Choosing moments to bound the energy of a 12-site piece of the triangular lattice in the attractive Hubbard model

The sites, with one orbital each, lie on a triangular grid:

   1
 2   3               4
       5   6   7   8
     9  10  11  12

The 18 nearest-neighbour bonds are 1–2–3, 5–6–7–8, 9–10–11–12, 1–3, 3–5, 4–8, 5–9, 5–10, 6–10, 6–11, 7–11, 7–12 and 8–12. The Hamiltonian is H = −t Σ hᵢⱼ + U Σ nᵢ↑nᵢ↓, where hᵢⱼ = Σσ (c†ᵢσ cⱼσ + h.c.) hops along a bond. Here t = 1 and U = −6, so energies are in units of t.

E₀ is the lowest energy of this finite lattice model with six electrons. Which of 11 families of constraints raise a lower bound on it most cheaply?

Bounds are rounded outwards (lower ones down, upper ones up), and in the table of candidates, shares between 1.5% and 2% are rounded down. Unless stated otherwise, gaps and percentages come from the printed numbers.

The one-electron levels are −3.527, −2.403, −1.896, −0.856, 0, 0.222, 0.711, 1, 1.222, 1.450, 2 and 2.075, so six free electrons close a shell below a gap of 1.040, at a total of −15.65. With the interaction, the best determinant found gives E₀ ≤ −22.4302, and a Lanczos vector of spin 0 over 48,400 determinants gives E₀ ≤ −24.3841. Their difference, 1.9539, serves as the correlation energy.

A ground state makes the matrix ⟨A†B⟩ positive semidefinite for A, B in any list of operators, and has ⟨A†(Σnᵢ − 6)⟩ = 0, so the least ⟨H⟩ under these conditions is a lower bound. The first list has 1, cᵢσ, nᵢ, nᵢ↑nᵢ↓, cᵢ↑cᵢ↓, the spins Sᵢ and their adjoints. Averaging over spin rotations and the symmetry (1↔2) leaves 413 unknown moments, and the bound is −33.6510, which up to rounding is the free value plus U for three pairs. No state has the optimal moments found. They make site 3 empty, single and double with probabilities p₀ = 0.643, p₁ = 0.000 and p₂ = 0.357, for which Cauchy–Schwarz limits √(⟨h₁₃⟩² + ⟨h₂₃⟩² + ⟨h₃₅⟩²) to √(8p₁)(√p₀ + √p₂) = 0.00, yet they have √(1.287² + 1.287² + 0.563²) = 1.91.

At site 3 the equations of motion are
  [c₃↑, H] = −c₁↑ − c₂↑ − c₅↑ − 6n₃↓c₃↑,
  [n₃↓c₃↑, H] = −6n₃↓c₃↑ − (n₃↓c₁↑ − S⁻₃c₁↓ + c†₁↓c₃↑c₃↓) − (n₃↓c₂↑ − S⁻₃c₂↓ + c†₂↓c₃↑c₃↓) − (n₃↓c₅↑ − S⁻₃c₅↓ + c†₅↓c₃↑c₃↓).
They suggest some of these 11 candidates, each taken together with adjoints, spin-rotated images and i ↔ j:
- Hubbard operators: nᵢ↓cᵢ↑ on the 12 sites
- hops: Σσ c†ᵢσ cⱼσ on the 18 bonds
- spin-flip hops: c†ᵢ↑cⱼ↓ on the 18 bonds
- charge-dressed electrons: nᵢcⱼ↑ on the 18 bonds
- pair-dressed holes: c†ⱼ↓cᵢ↑cᵢ↓ on the 18 bonds
- exchange operators: Sᵢ·Sⱼ on the 18 bonds
- spin-dressed Hubbard operators: Sᶻᵢ(nⱼ↓ − ½)cⱼ↑ + S⁻ᵢ(nⱼ↑ − ½)cⱼ↓ on the 18 bonds
- distant charge dressings: nᵢcₖ↑ on the 16 pairs i, k two bonds apart
- distant pair dressings: c†ₖ↓cᵢ↑cᵢ↓ on the 16 pairs i, k two bonds apart
- two-site density matrices: ρ ⪰ 0 on the 18 bonds
- three-site density matrices: ρ ⪰ 0 on the 28 connected triples

Each round tries every candidate left. The table gives the share of the remaining gap that it closes, and in brackets the moments that it adds. Of those that close at least 2% and a third of the round's largest share, the best per added moment is kept. A row ends when its family is kept, and too large means over 3500 moments. We stop after four rounds. Figures for sets whose bounds aren't printed use unrounded values.

candidate | round 1 | round 2 | round 3 | round 4
Hubbard operators | 92% (167) | 80% (117)
hops | 65% (602) | 20% (569) | 0.2% (569) | 0.1% (489)
spin-flip hops | 70% (447) | 51% (414) | 6% (414) | 0.4% (394)
charge-dressed electrons | 0% (805) | 14% (755) | 40% (1016)
pair-dressed holes | 0% (772) | 29% (739) | 31% (1039) | 55% (1735)
exchange operators | 0% (427) | 1.6% (427) | 1% (427) | 0% (427)
spin-dressed Hubbard operators | 23% (908) | 35% (858) | 14% (1039) | too large
distant charge dressings | 0% (703) | 2% (703) | 20% (924) | 22% (1365)
distant pair dressings | 0% (667) | 14% (667) | 16% (909) | 23% (1704)
two-site density matrices | 63% (50)
three-site density matrices | 83% (1905) | 53% (1855) | 24% (1810) | 21% (1504)

round | added | moments | largest block | seconds for the kept set | E₀ ≥ | gap/correlation energy
1 | two-site density matrices | 463 | 22 | 0.3 | −27.7885 | 174%
2 | Hubbard operators | 580 | 22 | 0.4 | −25.0598 | 35%
3 | charge-dressed electrons | 1596 | 55 | 2.7 | −24.7925 | 21%
4 | pair-dressed holes | 3331 | 88 | 14 | −24.5683 | 9.4%

The pair-dressed holes work together with the two-site density matrices: they raise the bound by under 0.001 in round 1, but by 0.977 in round 2. Once the two-site density matrices are in, the gain from three-site density matrices falls from 7.658 to 1.796. Leaving one family out of the final set multiplies its gap by 1.00 (two-site density matrices), 11 (Hubbard operators), 2.5 (charge-dressed electrons) and 2.2 (pair-dressed holes).

Here are some uncertified moments of the optima found, beside the symmetry-averaged trial state's.

moment | round 1 | round 2 | round 4 | trial state
⟨n₁⟩ | 0.256 | 0.513 | 0.554 | 0.602
⟨n₃⟩ | 0.748 | 0.733 | 0.790 | 0.777
⟨n₄⟩ | 0.086 | 0.031 | 0.051 | 0.024
⟨n₅⟩ | 0.802 | 0.654 | 0.620 | 0.602
⟨n₆⟩ | 0.561 | 0.478 | 0.435 | 0.402
⟨n₇⟩ | 0.671 | 0.579 | 0.650 | 0.693
⟨n₈⟩ | 0.545 | 0.554 | 0.478 | 0.415
⟨n₁↑n₁↓⟩ | 0.085 | 0.197 | 0.212 | 0.232
⟨n₃↑n₃↓⟩ | 0.310 | 0.285 | 0.310 | 0.305
⟨n₄↑n₄↓⟩ | 0.021 | 0.001 | 0.016 | 0.005
⟨n₅↑n₅↓⟩ | 0.337 | 0.237 | 0.218 | 0.207
⟨n₆↑n₆↓⟩ | 0.224 | 0.153 | 0.131 | 0.115
⟨n₇↑n₇↓⟩ | 0.264 | 0.190 | 0.225 | 0.244
⟨n₈↑n₈↓⟩ | 0.222 | 0.226 | 0.175 | 0.143
⟨h₁₂⟩ | 0.397 | 0.734 | 0.770 | 0.835
⟨h₁₃⟩ | 0.669 | 0.831 | 0.884 | 0.923
⟨h₃₅⟩ | 1.149 | 0.660 | 0.515 | 0.380
⟨h₄₈⟩ | 0.377 | 0.257 | 0.231 | 0.169
⟨h₅₆⟩ | 0.890 | 0.611 | 0.611 | 0.621
⟨h₅₉⟩ | 0.692 | 0.623 | 0.579 | 0.578
⟨h₅,₁₀⟩ | 0.834 | 0.822 | 0.874 | 0.935

With the multipliers checked in interval arithmetic, the families kept give −24.5683 ≤ E₀ ≤ −24.3841. For other values of U, here is the bracket with the first list and Hubbard operators, and the share of it that one more family closes. Families that would need 1800 moments or more in the original model are left out.

U | −8 | −2 | 1 | 2 | 4 | 8 | 16
E₀ ≤ | −28.910 | −17.679 | −14.906 | −14.303 | −13.411 | −12.377 | −11.487
E₀ ≥ | −29.722 | −17.880 | −14.966 | −14.516 | −14.016 | −13.618 | −13.371
hops | 0% | 0.2% | 0% | 0% | 0% | 0% | 0%
spin-flip hops | 0% | 0.2% | 1% | 5% | 4% | 3% | 2%
charge-dressed electrons | 43% | 59% | 68% | 68% | 68% | 67% | 66%
pair-dressed holes | 24% | 32% | 42% | 45% | 39% | 27% | 16%
exchange operators | 0% | 0% | 0% | 0% | 0% | 0% | 0%
spin-dressed Hubbard operators | 14% | 23% | 46% | 50% | 54% | 57% | 61%
distant charge dressings | 15% | 24% | 29% | 25% | 16% | 9% | 5%
distant pair dressings | 13% | 24% | 25% | 21% | 13% | 6% | 2%
two-site density matrices | 10% | 18% | 24% | 32% | 32% | 25% | 22%